Magnetization curves of an Ising model on the lattice of A15 chains, with J₁, J₂ and J₃

The infinite lattice of A15 chains has sites (0,2,−1), (2,−1,0), (2,1,0), (0,2,1), (−1,0,2), (1,0,2), repeated with periods (4,0,0), (0,4,0) and (0,0,4), with metric R² = x² + y² + z². Each site has a spin σ = ±1, and H = Σ J σᵢσⱼ, counting each pair once, with couplings labelled by symmetry class.

class | R² | example | pairs per site
1 | 4 | (2,−1,0) to (2,1,0) | 1
2 | 6 | (2,1,0) to (0,2,1) | 4
3 | 14 | (−2,1,0) to (1,0,2) | 8

Bound the least energy per site E₀ at each magnetization M from 0 to 1, for (J₁, J₂, J₃) = (5, 4, −1), (4, 2, 1) and (8, 4, 3).

With spatial averages M = ⟨σ⟩ and C = ⟨σᵢσⱼ⟩, the energy per site is E = J₁C₁ + 4J₂C₂ + 8J₃C₃. An inequality that holds in every state of a small cluster can be averaged over all the cluster's symmetry images. That makes it a linear constraint on these moments in any configuration, periodic or not. Below, a, b, c, … are the values on a cluster's sites, in order, and brackets give the classes of their pairs. Coexisting domains of two structures attain the chord between their points (M, E). Kanamori's method proves a chord to be E₀ by writing E minus the chord as a sum of nonnegative terms.

For (5, 4, −1), E = 5C₁ + 16C₂ − 8C₃. A search of periodic cells suggests these structures, with moments (M, C₁, C₂, C₃):
I: σ = −1 only where 2x + y + z ≡ 0, 5, 7 mod 8 (12-site cell); (0, −1/3, −1/3, 1/3); E = −29/3
II: σ = −1 only where 2x + y + z ≡ 1, 3 mod 8 (12-site cell); (1/3, 1/3, −1/3, 1/3); E = −19/3
III: σ = −1 only at (−1,0,−2), (2,−1,0), (0,2,1), (5,0,2), (0,−2,3), (2,1,4), with periods (4,4,4), (4,−4,4), (−4,4,4) (24-site cell); (1/2, 0, 0, 1/2); E = −4
IV: σ = +1 everywhere; (1, 1, 1, 1); E = 13

On the triangle a (−2,−1,0), b (0,2,1), c (1,0,2) [bc in class 2; ab, ac in 3], ⟨(b+c−a)²⟩ = 3 + 2C₂ − 4C₃ ≥ 1, as the sum is odd, so L₁ = 1 + C₂ − 2C₃ ≥ 0.
On the equilateral triangle a (2,1,0), b (0,2,1), c (1,0,2) [all pairs in class 2], (a+b+c)² ≥ 1 gives L₂ = 1 + 3C₂ ≥ 0.
On the tetrahedron a (2,−1,0), b (2,1,0), c (1,0,2), d (3,0,2) [ab, cd in 1; ac, ad, bc, bd in 2], ⟨(a+b+c+d−1)²⟩ = 5 − 8M + 4C₁ + 8C₂ ≥ 1, so L₃ = 1 − 2M + C₁ + 2C₂ ≥ 0.
Chord I–II is exact, as E − (10M − 29/3) = 4L₁ + (2/3)L₂ + 5L₃ ≥ 0.
On (2,1,0), (0,2,1) [in class 2], L₄ = ⟨(1−a)(1−b)⟩ = 1 − 2M + C₂ ≥ 0.
Chord II–III is exact, as E − (14M − 11) = 4L₁ + 5L₃ + 2L₄ ≥ 0.
On (2,−1,0), (2,1,0) [in class 1], L₅ = ⟨(1−a)(1−b)⟩ = 1 − 2M + C₁ ≥ 0.
Chord III–IV is exact, as E − (34M − 21) = 4L₁ + 12L₄ + 5L₅ ≥ 0.

So in a field, with energy E − hM, M = 0 for 0 < h < 10, M = 1/3 for 10 < h < 14, M = 1/2 for 14 < h < 34 and M = 1 for h > 34. A linear program at fixed M also bounds E₀, starting from the range that the one-site moment leaves each term alone (Fréchet's inequalities). The table gives its bound at the M of I, II and III as larger clusters are admitted, and the worst gap there, relative to the 29/3 by which I beats a random arrangement with the same M, which has E = 0.

M | 0 | 1/3 | 1/2 | gap
each term alone (Fréchet) | −29 | −15 | −8 | 200%
plus L on ≤ 3 sites | −13 | −29/3 | −4 | 34%
plus L on ≤ 4 sites | −29/3 | −19/3 | −4 | 0

For (4, 2, 1), E = 4C₁ + 8C₂ + 8C₃. The candidates are:
V: σ = −1 only where x + y − z ≡ 3 mod 4 (6-site cell); (0, −1, 0, 0); E = −4
VI: σ = −1 only where x − z ≡ 1 mod 4 (6-site cell); (1/3, −1/3, 0, 0); E = −4/3
VII: σ = −1 only where x ≡ 1 mod 4 (6-site cell); (2/3, 1/3, 1/3, 1/3); E = 20/3
IV: M = 1, E = 20

On a (0,2,−1), b (2,−1,0), c (2,1,0), d (0,2,1), e (−1,0,2), f (1,0,2) [ad, bc, ef in 1; ac, bf, cd, cf, de, df in 2; ab, ae, af, bd, be, ce in 3], ⟨(a+b+c+d+e+f−1)²⟩ = 7 − 12M + 6C₁ + 12C₂ + 12C₃ ≥ 1, so L₆ = 1 − 2M + C₁ + 2C₂ + 2C₃ ≥ 0.
Chord V–VI is exact, as E − (8M − 4) = 4L₆ ≥ 0.
On the sites of L₆, ⟨(a+b+c+d+e+f−3)²⟩ = 15 − 36M + 6C₁ + 12C₂ + 12C₃ ≥ 1, so L₇ = 7 − 18M + 3C₁ + 6C₂ + 6C₃ ≥ 0.
Chord VI–VII is exact, as E − (24M − 28/3) = (4/3)L₇ ≥ 0.
On (−2,1,0), (1,0,2) [in class 3], L₈ = ⟨(1−a)(1−b)⟩ = 1 − 2M + C₃ ≥ 0.
Chord VII–IV is exact, as E − (40M − 20) = 8L₄ + 4L₅ + 8L₈ ≥ 0.
So M = 0 for 0 < h < 8, M = 1/3 for 8 < h < 24, M = 2/3 for 24 < h < 40 and M = 1 for h > 40. At M = 0 the linear program's bound, with Fréchet's inequalities always kept, drops from −4 to −28/3 without L₆. No other single L matters there.

For (8, 4, 3), E = 8C₁ + 16C₂ + 24C₃. The candidates are:
VIII: σ = −1 only where y ≡ 1, 2 mod 4 (6-site cell); (0, 1/3, −1/3, −1/3); E = −32/3
IX: σ = −1 only where z ≡ 1 mod 2 (6-site cell); (1/3, 1, −1/3, −1/3); E = −16/3
VII: M = 2/3, E = 16
IV: M = 1, E = 48

On (0,2,−1), (−2,−1,0), (1,0,2) [all pairs in class 3], (a+b+c)² ≥ 1 gives L₉ = 1 + 3C₃ ≥ 0.
Chord VIII–IX is exact, as E − (16M − 32/3) = 8L₆ + (8/3)L₉ ≥ 0.
Chord IX–VII is exact, as E − (64M − 80/3) = (8/3)L₇ + 8L₈ ≥ 0.
Chord VII–IV is exact, as E − (96M − 48) = 16L₄ + 8L₅ + 24L₈ ≥ 0.
So M = 0 for 0 < h < 16, M = 1/3 for 16 < h < 64, M = 2/3 for 64 < h < 96 and M = 1 for h > 96. At M = 0 the linear program's bound drops from −32/3 to −16 without L₆ and −16 without L₉. No other single L matters there.

The searches whose results were kept took 0.02 s, with candidate clusters and inequalities already listed.